Effective mass along ∇z from the ground state's density, in a body-centred tetragonal lattice with space group I4₁22

In the infinite continuum, H = −∇² + (∇²√ρ)/√ρ has ground state √ρ, where

ρ = 1 + 0.35 C₁ + 0.7 C₂
C₁ = cos x cos z + cos x sin z + cos y cos z − cos y sin z
C₂ = sin x sin y

The coordinates are the phases of the reciprocal basis vectors, in which ∇² = ∂x² + ∂y² + 0.75∂z². For small k along ∇z the lowest band is φ|k|². Bound φ = m/m*, which is also a mean-field condensate's superfluid fraction at this density.

Bounds are rounded outwards (lower ones down, upper ones up). Percentages come from the printed numbers.

For periodic u, the state √ρ exp(iκ(z + u)) has energy κ²J, where J = ⟨ρ|∇(z + u)|²⟩ is a mean over the cell. The best u is exact to order κ², so φ = min J/0.75. Subdividing the cell proves 0.12 ≤ ρ ≤ 1.88, so φ ≥ 0.12. By Cauchy–Schwarz, any conserved current also gives a lower bound. A uniform one gives φ ≥ 1/⟨1/ρ⟩ ≥ 0.66, and straight streamlines (Leggett) the mean of each line's harmonic mean, φ ≥ 0.85. At fixed z, ρ averages to 1, so no u(z) improves on φ ≤ 1.

Any u has a residual r = ∇·ρ∇(z + u), and correcting it would lower J by exactly ⟨r (−∇·ρ∇)⁻¹ r⟩. Replacing ρ there by its extremes puts the minimum between J − R/0.12 and J − R/1.88, where R = ⟨r (−∇²)⁻¹ r⟩. These five waves are needed, with −∇²f = tf:

wave | t | mean square
f₁ = cos x cos z − cos x sin z − cos y cos z − cos y sin z | 1.75 | 1
f₂ = cos x cos y sin 2z | 5 | 1/8
f₃ = cos(2x + y) cos z + cos(2x − y) sin z − cos(x + 2y) cos z + cos(x − 2y) sin z | 5.75 | 1
f₄ = cos(2x + y) sin z + cos(2x − y) cos z + cos(x + 2y) sin z − cos(x − 2y) cos z | 5.75 | 1
f₅ = cos 2x cos 2z − cos 2y cos 2z | 7 | 1/2

∇z·∇C₁ = 0.75 f₁ and ∇z·∇C₂ = 0. So u = 0 has r = 0.2625 f₁ and R = 0.2625²×1/1.75 ≈ 0.03938, giving 0.562 ≤ φ ≤ 0.973, which gains nothing from below. Next vary u in f₁.

−∇·(C₁∇f₁) = −5 f₂ + (7/4) f₅
−∇·(C₂∇f₁) = −(11/16) f₃ + (11/16) f₄

With coefficient c₁, J = 0.75 − 0.525 c₁ + 1.75 c₁². Near its minimum, u = 0.15 f₁ has J ≈ 0.7106 and
r = 0.2625 f₂ + 0.0721875 f₃ − 0.0721875 f₄ − 0.091875 f₅.
Then R ≈ 0.00414 (42% from f₂, 22% from f₄, 22% from f₃ and the rest from f₅), so 0.901 ≤ φ ≤ 0.945. The best u has the symmetry of ∇z·∇ρ, and all such waves up to a cutoff give:

symmetrized waves in u | J/0.75 ≤ | φ ≥ | φ ≤ | width/(1 − φ) | time
1 with t ≤ 1.75 | 0.948 | 0.901 | 0.945 | 73% | 1 ms
4 with t ≤ 5.75 | 0.943 | 0.927 | 0.942 | 25% | 1 ms
9 with t ≤ 11 | 0.9408 | 0.9350 | 0.9405 | 9.1% | 1 ms
21 with t ≤ 17.75 | 0.9401 | 0.9384 | 0.9400 | 2.7% | 1 ms
47 with t ≤ 29.75 | 0.93983 | 0.93945 | 0.93980 | 0.58% | 2 ms
104 with t ≤ 49.75 | 0.939750 | 0.939708 | 0.939748 | 0.066% | 3 ms
230 with t ≤ 84 | 0.9397412 | 0.9397371 | 0.9397409 | 0.0063% | 5 ms
507 with t ≤ 143 | 0.93974028 | 0.93974005 | 0.93974026 | 0.00035% | 15 ms

So 1.06412382 ≤ m*/m ≤ 1.06412407. Second order in ρ − 1 gives 1 − 0.03938/0.75, which is provably too high, by about 13% of 1 − φ. Along ∇x, φ lies in [0.8876, 0.8877], so that direction is heavier.

Changing the modulation gives:

ρ | second order | certified φ
1 + 0.175 C₁ + 0.35 C₂ | 0.9869 | [0.9865, 0.9866]
1 + 0.7 C₂ | 1 | 1
1 + 0.35 C₁ | 0.9475 | [0.9438, 0.9439]